Enclosing the natural occupation numbers of H₂SiNH₂⁺

H₂SiNH₂⁺ has the twofold axis z pointing from Si to N, and its two ends twisted by τ from the planar (yz) form. It has Si–H = 1.47 Å, Si–N = 1.65 Å, N–H′ = 1.02 Å, ∠HSiN = 117°, ∠H′NSi = 124° and τ = 0°. Ĥ is the Coulomb Hamiltonian of 10 electrons (14 more are frozen) in 8 orbitals: 6a₁² 2b₂² 7a₁² 3b₂² 2b₁² of Hartree–Fock (RHF) in cc-pVDZ, and the span of their 3 most occupied MP2 natural virtuals. Its rounded integrals define a finite-basis problem, not the continuum one. Energies are in mEh, with totals counted from E(RHF) = −345.460 Eh. The Fock levels are 6a₁ −972 (42% on Si), 2b₂ −908 (58% on N), 7a₁ −814 (35% on N), 3b₂ −747 (59% on H), 2b₁ −677 (84% on N), 3b₁ 142, 8a₁ 336 (47% on Si) and 4b₂ 512 (59% on H′). Percentages are uncertified weights of orbitals on sets of like atoms and, below, of vectors in excitations i → a of the RHF determinant (only the largest are listed).

ψ is the lowest of 326 ¹A₁ states (in C₂v), and n₁ ≥ … ≥ n₈ are the eigenvalues of its spin-summed one-electron density matrix. Given sharp floors L under its energy and β under the next level, bound them from the energies E and occupations of trial states φ: Ritz vectors in the Hartree–Fock determinant's Krylov spaces. Bounds are rounded outwards. Widths are taken from the printed bounds; other table entries, intermediate steps and diagnostics use unrounded values.

As an exception, sums of occupations come from their rounded bounds. The margin (±) from Weyl's inequality is rounded up.

The second ¹A₁ level (87% 2b₁ → 3b₁), rounded down, is β = 485. A verified Cholesky factorization of Ĥ − β plus a rank-one term proves that only ψ lies below it (this step needs the whole matrix, and is not timed below). A converged Temple bound gives L ≈ −64.411. By Eckart, the angle between φ and ψ has sin²θ ≤ (E − L)/(β − L). Half of any orbital's occupation is a probability, sin²α, and no measurement separates two states by more than their angle, so α moves by at most θ. By min–max this holds for each n_k.

Krylov 4 lies 0.27767 above L, so θ ≤ arcsin √(0.27767/549.411) ≈ 0.02249. Its n₆ = 0.0320 has α = 0.1268, so ψ's lies between 2 sin²(0.1268 − θ) and 2 sin²(0.1268 + θ), in [0.021, 0.045]. Its n₅ = 1.9683 has α = 1.4445, so ψ's lies between 2 sin²(1.4445 − θ) and 2 sin²(1.4445 + θ), in [1.956, 1.979]. Weyl's inequality with the trace distance gives only n₆ = 0.0320 ± 0.0450, which does not even prove it positive. The last column divides by the uncertified true n₆ = 0.0341.
φ | dimension | ms to find φ | E − L | θ ≤ | true θ (uncertified) | n₅ of φ | of ψ | n₆ of φ | of ψ | width/n₆
RHF | 1 | <0.1 | 64.4 | 0.350 | 0.19 | 2 | [1.765, 2] | 0 | [0, 0.235] | 6.9
Krylov 2 | 2 | 0.2 | 5.19 | 0.0973 | 0.060 | 1.9820 | [1.927, 2] | 0.0182 | [0, 0.074] | 2.2
Krylov 4 | 4 | 0.4 | 0.278 | 0.0225 | 0.016 | 1.9683 | [1.956, 1.979] | 0.0320 | [0.021, 0.045] | 0.70
Krylov 6 | 6 | 0.6 | 0.0282 | 0.00717 | 0.0059 | 1.9661 | [1.9623, 1.9698] | 0.0341 | [0.0304, 0.0380] | 0.22
Krylov 8 | 8 | 0.8 | 0.00519 | 0.00308 | 0.0025 | 1.9661 | [1.9644, 1.9677] | 0.0341 | [0.0325, 0.0358] | 0.097

With Krylov 8's θ ≤ 0.00308:
occupation | φ's natural orbital | in φ | α | in ψ
n₁ | 94% 3b₂ | 1.9997 | 1.5577 | [1.99947, 1.99980]
n₂ | 61% 6a₁ | 1.9992 | 1.5503 | [1.99889, 1.99940]
n₃ | 94% 2b₂ | 1.9841 | 1.4815 | [1.9829, 1.9852]
n₄ | 61% 7a₁ | 1.9820 | 1.4758 | [1.9808, 1.9832]
n₅ | 100% 2b₁ | 1.9661 | 1.4402 | [1.9644, 1.9677]
n₆ | 100% 3b₁ | 0.0341 | 0.1310 | [0.0325, 0.0358]
n₇ | 100% 8a₁ | 0.0186 | 0.0965 | [0.0174, 0.0198]
n₈ | 100% 4b₂ | 0.0163 | 0.0903 | [0.0151, 0.0175]

The weak occupations, from n₆ on, add up to [0.0650, 0.0731], while 10 less the others gives [0.0647, 0.0736]. Between 0.02 and 1.98, a common rule for choosing active orbitals, lie n₅ to n₆, and provably no others. Lowering L by 0.1 would widen n₆ to [0.027, 0.042], by 1 to [0.015, 0.060] and by 10 to [0, 0.138].

Varying Si–N, with new orbitals, Krylov 8 gives:
Si–N | E − L | β − L | θ ≤ | n₅ of φ | of ψ | n₆ of φ | of ψ
1.40 Å | 0.00102 | 668 | 0.00124 | 1.9746 (2b₁) | [1.9740, 1.9752] | 0.0255 (3b₁) | [0.0249, 0.0261]
1.65 Å | 0.00519 | 549 | 0.00308 | 1.9661 (2b₁) | [1.9644, 1.9677] | 0.0341 (3b₁) | [0.0325, 0.0358]
1.90 Å | 0.0159 | 450 | 0.00595 | 1.9574 (2b₁) | [1.9539, 1.9608] | 0.0425 (3b₁) | [0.0391, 0.0460]
2.20 Å | 0.0338 | 364 | 0.00964 | 1.9505 (7a₁) | [1.944, 1.957] | 0.0520 (8a₁) | [0.046, 0.059]
2.60 Å | 0.0244 | 312 | 0.00884 | 1.8872 (7a₁) | [1.878, 1.896] | 0.1182 (8a₁) | [0.109, 0.127]

So n₆ rises at each step up to 1.90 Å.